Casimir bounds for a Heisenberg magnet on a square antiprism

Site i has spin sᵢ and spin vector Sᵢ (ħ = 1). Enclose the lowest eigenvalue E₀ of
  (a) H = S₁·S₂ + S₁·S₃ + S₁·S₇ + S₁·S₈ + S₂·S₃ + S₂·S₄ + S₂·S₈ + S₃·S₄ + S₃·S₅ + S₄·S₅ + S₄·S₆ + S₅·S₆ + S₅·S₇ + S₆·S₇ + S₆·S₈ + S₇·S₈, with all spins 1/2
  (b) H = 2S₁·S₂ + S₁·S₃ + S₁·S₇ + 2S₁·S₈ + 2S₂·S₃ + S₂·S₄ + S₂·S₈ + 2S₃·S₄ + S₃·S₅ + 2S₄·S₅ + S₄·S₆ + 2S₅·S₆ + S₅·S₇ + 2S₆·S₇ + S₆·S₈ + 2S₇·S₈, with all spins 1/2
  (c) H = S₁·S₂ + 4S₁·S₃ + 4S₁·S₇ + S₁·S₈ + S₂·S₃ + 4S₂·S₄ + 4S₂·S₈ + S₃·S₄ + 4S₃·S₅ + S₄·S₅ + 4S₄·S₆ + S₅·S₆ + 4S₅·S₇ + S₆·S₇ + 4S₆·S₈ + S₇·S₈, with all spins 1

(a) Giving each term its own lowest eigenvalue, E₀ ≥ −12. Larger blocks can do better, and the addition of angular momenta solves some of them.

If the spins of two groups of sites add up to p ≥ q, the scalar product of their spin vectors is at least −q(p + 1). Allowing stars (a site with some of its neighbours), write H as the sum of the left sides in
  (1/2)S₁·(S₂ + S₃ + S₇ + S₈) ≥ −(1/2)·(1/2)·3 = −3/4
  (1/2)S₂·(S₁ + S₃ + S₄ + S₈) ≥ −3/4
  (1/2)S₃·(S₁ + S₂ + S₄ + S₅) ≥ −3/4
  (1/2)S₄·(S₂ + S₃ + S₅ + S₆) ≥ −3/4
  (1/2)S₅·(S₃ + S₄ + S₆ + S₇) ≥ −3/4
  (1/2)S₆·(S₄ + S₅ + S₇ + S₈) ≥ −3/4
  (1/2)S₇·(S₁ + S₅ + S₆ + S₈) ≥ −3/4
  (1/2)S₈·(S₁ + S₂ + S₆ + S₇) ≥ −3/4
The shared terms add up: 1/2 + 1/2 = 1 for S₁·S₂, S₁·S₃, S₁·S₇, S₁·S₈, S₂·S₃, S₂·S₄, S₂·S₈, S₃·S₄, S₃·S₅, S₄·S₅, S₄·S₆, S₅·S₆, S₅·S₇, S₆·S₇, S₆·S₈, S₇·S₈. So E₀ ≥ −6.

Over all pairs of a group with total spin S, Σ Sᵢ·Sⱼ = [S(S+1) − Σ sᵢ(sᵢ+1)]/2. Allowing fully connected groups, write H as the sum of the left sides in
  S₂·(S₄ + S₈) ≥ −(1/2)·2 = −1
  S₆·(S₄ + S₈) ≥ −1
  S₁·S₂ + S₁·S₃ + S₂·S₃ ≥ (3/4 − 3·(3/4))/2 = −3/4
  S₁·S₇ + S₁·S₈ + S₇·S₈ ≥ −3/4
  S₃·S₄ + S₃·S₅ + S₄·S₅ ≥ −3/4
  S₅·S₆ + S₅·S₇ + S₆·S₇ ≥ −3/4
So E₀ ≥ −5. Allowing bipartite blocks (two groups with every bond between them) gains nothing.

For an upper bound, take the state with
  S₁ + S₅ (spin 1) and S₃ + S₇ (spin 1) coupled to spin 0, with scalar product −2
  S₂ + S₆ (spin 1) and S₄ + S₈ (spin 1) coupled to spin 0, with scalar product −2
In a group of sites at its largest spin p, Sᵢ acts as sᵢ/p times the group's spin, and an inner bond gives sᵢsⱼ. A bond between separate factors of the state gives ⟨Sᵢᶻ⟩⟨Sⱼᶻ⟩. This gives ⟨H⟩ = −1/2 − 1/2 − 1/2 − 1/2 − 1/2 − 1/2 − 1/2 − 1/2 = −4.

Hence −5 ≤ E₀ ≤ −4, a gap of 25% of the trial energy's depth below the spectrum's mean (at 0). Numerically (uncertified) E₀ ≈ −4.1284, so the lower bound has 87% of the slack.

(b) Term by term, E₀ ≥ −18.

Allowing stars, write H as the sum of the left sides in
  (1/2)S₁·(S₂ + S₃ + S₇ + S₈) ≥ −3/4
  (3/2)S₂·(S₁ + S₃) ≥ −(3/2)·(1/2)·2 = −3/2
  (1/2)S₃·(S₁ + S₂ + S₄ + S₅) ≥ −3/4
  (1/2)S₄·(S₃ + S₅) ≥ −(1/2)·(1/2)·2 = −1/2
  S₄·(S₂ + S₃ + S₅ + S₆) ≥ −(1/2)·3 = −3/2
  (1/2)S₅·(S₃ + S₄ + S₆ + S₇) ≥ −3/4
  (3/2)S₆·(S₅ + S₇) ≥ −3/2
  (1/2)S₇·(S₁ + S₅ + S₆ + S₈) ≥ −3/4
  (1/2)S₈·(S₁ + S₇) ≥ −1/2
  S₈·(S₁ + S₂ + S₆ + S₇) ≥ −3/2
Here 1/2 + 3/2 = 2 for S₁·S₂, S₅·S₆; 1/2 + 1/2 = 1 for S₁·S₃, S₁·S₇, S₃·S₅, S₅·S₇; 1/2 + 1/2 + 1 = 2 for S₁·S₈, S₃·S₄, S₇·S₈; 3/2 + 1/2 = 2 for S₂·S₃, S₆·S₇; 1/2 + 1 + 1/2 = 2 for S₄·S₅. So E₀ ≥ −10.

Allowing fully connected groups, write H as the sum of the left sides in
  S₁·S₂ + S₁·S₃ + S₂·S₃ ≥ −3/4
  S₁·S₂ + S₁·S₈ + S₂·S₈ ≥ −3/4
  S₁·S₇ + S₁·S₈ + S₇·S₈ ≥ −3/4
  S₂·S₃ + S₂·S₄ + S₃·S₄ ≥ −3/4
  S₃·S₄ + S₃·S₅ + S₄·S₅ ≥ −3/4
  S₄·S₅ + S₄·S₆ + S₅·S₆ ≥ −3/4
  S₅·S₆ + S₅·S₇ + S₆·S₇ ≥ −3/4
  S₆·S₇ + S₆·S₈ + S₇·S₈ ≥ −3/4
Here 1 + 1 = 2 for S₁·S₂, S₂·S₃, S₁·S₈, S₇·S₈, S₃·S₄, S₄·S₅, S₅·S₆, S₆·S₇. So E₀ ≥ −6.

For an upper bound, take the state with
  the singlets S₁·S₈ = S₂·S₃ = S₄·S₅ = S₆·S₇ = −3/4
This gives ⟨H⟩ = 2·(−3/4) + 2·(−3/4) + 2·(−3/4) + 2·(−3/4) = −6. The bounds meet, so E₀ = −6.

(c) Term by term, E₀ ≥ −80.

Allowing stars, write H as the sum of the left sides in
  2S₁·(S₃ + S₇) ≥ −2·1·3 = −6
  S₁·(S₂ + S₃ + S₇ + S₈) ≥ −1·5 = −5
  S₃·(S₁ + S₂ + S₄ + S₅) ≥ −5
  4S₄·(S₂ + S₆) ≥ −4·1·3 = −12
  2S₅·(S₃ + S₇) ≥ −6
  S₅·(S₃ + S₄ + S₆ + S₇) ≥ −5
  S₇·(S₁ + S₅ + S₆ + S₈) ≥ −5
  4S₈·(S₂ + S₆) ≥ −12
Here 2 + 1 + 1 = 4 for S₁·S₃, S₁·S₇, S₅·S₇; 1 + 2 + 1 = 4 for S₃·S₅. So E₀ ≥ −56.

Allowing fully connected groups, write H as the sum of the left sides in
  4S₂·(S₄ + S₈) ≥ −12
  3S₃·(S₁ + S₅) ≥ −3·1·3 = −9
  4S₆·(S₄ + S₈) ≥ −12
  3S₇·(S₁ + S₅) ≥ −9
  S₁·S₂ + S₁·S₃ + S₂·S₃ ≥ (0 − 3·2)/2 = −3
  S₁·S₇ + S₁·S₈ + S₇·S₈ ≥ −3
  S₃·S₄ + S₃·S₅ + S₄·S₅ ≥ −3
  S₅·S₆ + S₅·S₇ + S₆·S₇ ≥ −3
Here 3 + 1 = 4 for S₁·S₃, S₃·S₅, S₁·S₇, S₅·S₇. So E₀ ≥ −54. Allowing bipartite blocks gains nothing.

For an upper bound, take the state with
  S₃ + S₇ (spin 2) and S₁ + S₅ (spin 2) coupled to spin 0, with scalar product −6
  S₄ + S₈ (spin 2) and S₂ + S₆ (spin 2) coupled to spin 0, with scalar product −6
This gives ⟨H⟩ = 4·(−3/2) + 4·(−3/2) + 4·(−3/2) + 4·(−3/2) + 4·(−3/2) + 4·(−3/2) + 4·(−3/2) + 4·(−3/2) = −48.

Hence −54 ≤ E₀ ≤ −48, a gap of 13% of the trial energy's depth below the spectrum's mean (at 0). Numerically E₀ ≈ −48.0582, so the lower bound has over 99% of the slack.